A one-dimensional cluster A₂B₂C with contact forces

The real line holds two bosons A of mass 5, two bosons B of mass 1 and one particle C of mass 1. H = Σpᵢ²/2mᵢ + Σgᵢⱼδ(xᵢ − xⱼ) over ten pairs (ħ = 1), where g(AA) = −2, g(AB) = −4, g(AC) = −2, g(BB) = −2 and g(BC) = −1. Is A₂B₂C stable, and where is the bottom E of its spectrum?

Decimal bounds, including those on the margin of stability, are rounded outwards (lower ones down, upper ones up). Percentages come from the printed bounds.

A pair of reduced mass μ has the cusp exp(−κ|x|), with κ = −μg: κ(AA) = 2 × 5/2 = 5, κ(AB) = 4 × 5/6 = 10/3, κ(AC) = 2 × 5/6 = 5/3, κ(BB) = 2 × 1/2 = 1 and κ(BC) = 1 × 1/2 = 1/2. So A₂ is bound at −½ × 5 × 2 = −5, AB is bound at −½ × 10/3 × 4 = −20/3, AC is bound at −½ × 5/3 × 2 = −5/3, B₂ is bound at −½ × 1 × 2 = −1 and BC is bound at −½ × 1/2 × 1 = −1/4.

Hall–Post: the internal kinetic energy is the sum of the pairs' relative ones with weights (mᵢ + mⱼ)/13, and each weight divides that pair's energy. That gives E ≥ −5/(10/13) − 4 × (20/3)/(6/13) − 2 × (5/3)/(6/13) − 1/(2/13) − 2 × (1/4)/(2/13) = −325/4 = −81.2500.

Barta: E is at least the least Hψ/ψ of any positive ψ. The product ψ of the ten cusps cancels every δ, and decays in each gap at the rate a = Σκ of the pairs spanning it. With vᵢ = −∂ᵢ ln ψ/mᵢ, the 16 orderings up to reflection have
ordering | a | v | Hψ/ψ = −Σ½mv² | probability, rounded to sum to 1
AABBC | 40/3, 50/3, 23/2, 13/3 | −8/3, −2/3, 31/6, 43/6, 13/3 | −2423/36 | 0.0792
AABCB | 40/3, 50/3, 23/2, 49/6 | −8/3, −2/3, 31/6, 10/3, 49/6 | −2561/36 | 0.0420
AACBB | 40/3, 50/3, 43/3, 49/6 | −8/3, −2/3, 7/3, 37/6, 49/6 | −2663/36 | 0.0337
ABABC | 40/3, 89/6, 23/2, 13/3 | −8/3, −3/2, 2/3, 43/6, 13/3 | −661/12 | 0.0890
ABACB | 40/3, 89/6, 23/2, 49/6 | −8/3, −3/2, 2/3, 10/3, 49/6 | −707/12 | 0.0472
ABBAC | 40/3, 89/6, 43/3, 13/3 | −8/3, −3/2, 1/2, 2, 13/3 | −461/12 | 0.0714
ABBCA | 40/3, 89/6, 43/3, 40/3 | −8/3, −3/2, 1/2, 1, 8/3 | −1343/36 | 0.0232
ABCAB | 40/3, 89/6, 89/6, 49/6 | −8/3, −3/2, 0, 4/3, 49/6 | −2041/36 | 0.0366
ABCBA | 40/3, 89/6, 89/6, 40/3 | −8/3, −3/2, 0, 3/2, 8/3 | −1361/36 | 0.0112
ACABB | 40/3, 43/3, 43/3, 49/6 | −8/3, −1, 0, 37/6, 49/6 | −2543/36 | 0.0392
ACBAB | 40/3, 43/3, 89/6, 49/6 | −8/3, −1, −1/2, 4/3, 49/6 | −2023/36 | 0.0379
BAABC | 49/6, 89/6, 23/2, 13/3 | −49/6, −4/3, 2/3, 43/6, 13/3 | −2663/36 | 0.1453
BAACB | 49/6, 89/6, 23/2, 49/6 | −49/6, −4/3, 2/3, 10/3, 49/6 | −2801/36 | 0.0771
BABAC | 49/6, 89/6, 43/3, 13/3 | −49/6, −4/3, 1/2, 2, 13/3 | −2063/36 | 0.1165
BACAB | 49/6, 89/6, 89/6, 49/6 | −49/6, −4/3, 0, 4/3, 49/6 | −907/12 | 0.0299
BBAAC | 49/6, 43/3, 43/3, 13/3 | −49/6, −37/6, 0, 2, 13/3 | −287/4 | 0.1206
The least value, in BAACB, proves E ≥ −2801/36 ≥ −77.8056. The probabilities go as 1/Πa, halved for ABCBA and BACAB with no separate mirror image, and averaging with their unrounded values gives E ≤ −63.8358.

The v need not be a gradient. Squaring ∂ᵢ + mᵢvᵢ proves E ≥ −max Σ½mv² whenever the separation speeds of two neighbours, before and after their exchange, add up to at least −2g: 4 for AA, 8 for AB, 4 for AC, 4 for BB and 2 for BC. The optimum rounds to this, with v reversed and negated in mirror images.
ordering | v | Σ½mv²
AABBC | −2.64, −0.64, 4.89, 6.89, 4.66 | 64.9979
AABCB | −2.6, −0.6, 5.01, 3.37, 7.6 | 64.9085
AACBB | −2.55, −0.55, 2.06, 5.7, 7.7 | 65.0243
ABABC | −3.22, −1.31, 1.16, 6.88, 4.73 | 64.9967
ABACB | −3.14, −1.25, 1.14, 3.58, 7.73 | 64.9639
ABBAC | −3.59, −1.48, 0.52, 2.8, 4.88 | 64.95785
ABBCA | −3.64, −1.27, 0.73, 1.52, 3.44 | 64.9361
ABCAB | −3.28, −1.04, 0.34, 1.9, 7.54 | 64.9454
ABCBA | −3.57, −1.21, 0, 1.21, 3.57 | 65.1886
ACABB | −2.77, −1.07, 0.32, 5.63, 7.63 | 64.9676
ACBAB | −3.14, −1.3, −0.68, 2.01, 7.64 | 65.01025
BAABC | −7.45, −1.36, 0.64, 6.61, 4.41 | 64.96935
BAACB | −7.42, −1.31, 0.69, 3.15, 7.35 | 64.9812
BABAC | −7.78, −1.89, 0.42, 2.45, 4.61 | 64.91495
BACAB | −7.3, −1.54, 0, 1.54, 7.3 | 65.148
BBAAC | −7.76, −5.76, −0.07, 1.93, 4.23 | 64.96855
In BAABC, for instance, BA has 6.09 + 1.91 = 8 with ABABC, AA has 2 × 2 = 4, AB has 5.97 + 2.03 = 8 with BABAC and BC has −2.2 + 4.2 = 2 with BAACB. Hence E ≥ −65.1886.

For an upper bound, let the rate in a gap depend freely on the two groups that it separates: a = 14.5 for A–AB₂C, 7.7 for B–A₂BC, 4.5 for C–A₂B₂, 16.3 for A₂–B₂C, 15.8 for AB–ABC, 15.4 for AC–AB₂, 13.7 for B₂–A₂C and 11.2 for BC–A₂B.
ordering | probability, rounded to sum to 1 | v | Σ½mv² | contacts Σga
AABBC | 0.0788 | −2.9, −0.36, 5.1, 6.7, 4.5 | 66.92 | −29 − 65.2 − 22.4 − 4.5 = −121.1
AABCB | 0.0461 | −2.9, −0.36, 5.1, 3.5, 7.7 | 70.12 | −29 − 65.2 − 11.2 − 7.7 = −113.1
AACBB | 0.0377 | −2.9, −0.36, 2.6, 6, 7.7 | 72.37 | −29 − 32.6 − 13.7 − 15.4 = −90.7
ABABC | 0.0813 | −2.9, −1.3, 0.92, 6.7, 4.5 | 56.56 | −58 − 63.2 − 44.8 − 4.5 = −170.5
ABACB | 0.0475 | −2.9, −1.3, 0.92, 3.5, 7.7 | 59.76 | −58 − 63.2 − 22.4 − 7.7 = −151.3
ABBAC | 0.0591 | −2.9, −1.3, 0.4, 2.18, 4.5 | 43.96 | −58 − 31.6 − 61.6 − 9 = −160.2
ABBCA | 0.0183 | −2.9, −1.3, 0.4, 0.9, 2.9 | 43.38 | −58 − 31.6 − 15.4 − 29 = −134
ABCAB | 0.0337 | −2.9, −1.3, 0, 1.62, 7.7 | 58.08 | −58 − 15.8 − 31.6 − 30.8 = −136.2
ABCBA | 0.0089 | −2.9, −1.3, 0, 1.3, 2.9 | 43.74 | −58 − 15.8 − 15.8 − 58 = −147.6
ACABB | 0.0399 | −2.9, −0.9, 0.34, 6, 7.7 | 69.36 | −29 − 30.8 − 54.8 − 15.4 = −130
ACBAB | 0.0346 | −2.9, −0.9, −0.4, 1.62, 7.7 | 57.72 | −29 − 15.4 − 63.2 − 30.8 = −138.4
BAABC | 0.1531 | −7.7, −1.62, 0.92, 6.7, 4.5 | 70.89 | −30.8 − 31.6 − 44.8 − 4.5 = −111.7
BAACB | 0.0895 | −7.7, −1.62, 0.92, 3.5, 7.7 | 74.09 | −30.8 − 31.6 − 22.4 − 7.7 = −92.5
BABAC | 0.1114 | −7.7, −1.62, 0.4, 2.18, 4.5 | 58.29 | −30.8 − 63.2 − 61.6 − 9 = −164.6
BACAB | 0.0317 | −7.7, −1.62, 0, 1.62, 7.7 | 72.41 | −30.8 − 31.6 − 31.6 − 30.8 = −124.8
BBAAC | 0.1284 | −7.7, −6, −0.34, 2.18, 4.5 | 69.94 | −15.4 − 54.8 − 30.8 − 9 = −110
The unrounded entries give E ≤ −64.3976, and sums of 3, 8 and 24 such functions, with identical particles told apart and then symmetrized, give −64.5243, −64.5772 and −64.5960 (2.7 s).

Against E ≤ −64.5960, relative gaps are 26% for Hall–Post, 20% for Barta and 0.59% for the unrounded v, whose bound is −64.9750 (90 ms). Uncertified, the optimum's multipliers (and the trial state) give probability 0.163 (0.156) to BAABC, 0.136 (0.131) to BBAAC and 0.107 (0.111) to BABAC, the trial state's three likeliest orderings, while ⟨δ⟩ is 7.79 (8.04) for AA, 5.46 (5.39) for AB, 3.47 (3.49) for AC, 3.77 (3.71) for BB and 2.77 (2.74) for BC.

The same bound on the fragments gives thresholds of at least −53.8361 for C + A₂B₂, at least −33.8580 for B + A₂BC, at least −25.8753 for BC + A₂B, at least −22.3399 for A + AB₂C, at least −19.2062 for AC + AB₂, at least −16.3761 for AB + ABC, at least −11.6893 for B₂ + A₂C and at least −6.8832 for A₂ + B₂C. So A₂B₂C is stable, by at least 10.7599, or about 17% of |E|.